The mixture A₄B in a two-dimensional trap, with Gaussian forces

Four bosons A of mass 1 and one particle B of mass 1 move in ℝ², each with p²/2m + ½mx² (ħ = ω = 1). A pair at distance r has V = 0 for AA and V = −0.5 exp(−r²/2.25) for AB. E is the ground-state energy.

Bounds, including those on the pairs' levels, are rounded outwards (lower ones down, upper ones up); a tiny safety margin can shift even round values. The gap and percentages come from the printed numbers.

The total mass is 4 + 1 = 5. Post's identity makes H − 1 a sum of pair terms ½wp² + ½kr² + V, with k = mm′/5 and w = (m + m′)²/(5mm′). Bazley's projection certifies their levels.
pair | number | k | w | √(wk) | first order | level ≥
AA | 6 | 1/5 | 4/5 | 0.4000 | 0.4000 + 0 | 0.3999
AB | 4 | 1/5 | 4/5 | 0.4000 | 0.4000 − 0.2647 | 0.1153
So E ≥ 1 + 6 × 0.3999 + 4 × 0.1153 = 3.8606.

The internal kinetic energy of A₄ can be reshared, since any normalized mix of pᵢ − P/N, pⱼ − P′/N′ and two species' relative momentum is conjugate to r, with P and P′ their total momenta. A share s from N bosons of total mass M gives like pairs w = 4s/M, and n unlike pairs √w = Σ√(s(N − 1)²/Mn) + √((M + M′)²/5MM′n). A gives 0.7 (was 4/5) to AA and 0.3 (was 1/5) to AB (0.22 s to optimize).
pair | w, rounded down | √(wk) | first order | level ≥
AA | 0.7 × 1 ≥ 0.70000 | 0.37417 | 0.3742 + 0 | 0.3741
AB | [√(0.3 × 9/16) + √(5/16)]² ≥ 0.94052 | 0.4337 | 0.4337 − 0.2546 | 0.1600
Now E ≥ 1 + 6 × 0.3741 + 4 × 0.1600 = 3.8846.

From above take exp(−½Σar²), with a = 0.2 for AA and 0.26 for AB. A pair has ⟨r²⟩ = R and ⟨exp(−r²/2.25)⟩ = (1 + R/2.25)^(−1), where R is its resistance in a network of conductances a. Modes within A have stiffness 4 × 0.2 + 1 × 0.26 = 1.06. Energies are rounded up.
pair | R | (1/2)a(1/m + 1/m′) | (1/2)kR | ⟨V⟩ | all such pairs
AA | 2/1.06 ≈ 1.8868 | 0.20000 | 0.18868 | 0 | 2.33208
AB | (3/4)/1.06 + 1/1.040 ≈ 1.6691 | 0.26000 | 0.16691 | −0.28705 | 0.55944
With the centre of mass, E ≤ 3.8916.

So 3.8846 ≤ E ≤ 3.8916. The gap 0.0070 is 0.61% of the trial state's Σ|⟨V⟩| = 1.15, and resharing closed 77% of Post's. Gaussians of the unrounded widths overshoot the reshared levels by totals of 0.0005 for AA and 0.0064 for AB, leaving 0.0001 for the trial state's extra kinetic energy and rounding.

Changing only AB gives:
V for AB | A's share to AB | Post | reshared | upper
0.5 exp(−r²/2.25) | 0.12 | 5.963 | 5.981 | 6.002
−0.25 exp(−r²/2.25) | 0.25 | 4.449 | 4.454 | 4.458
−exp(−r²/2.25) | 0.4 | 2.592 | 2.683 | 2.699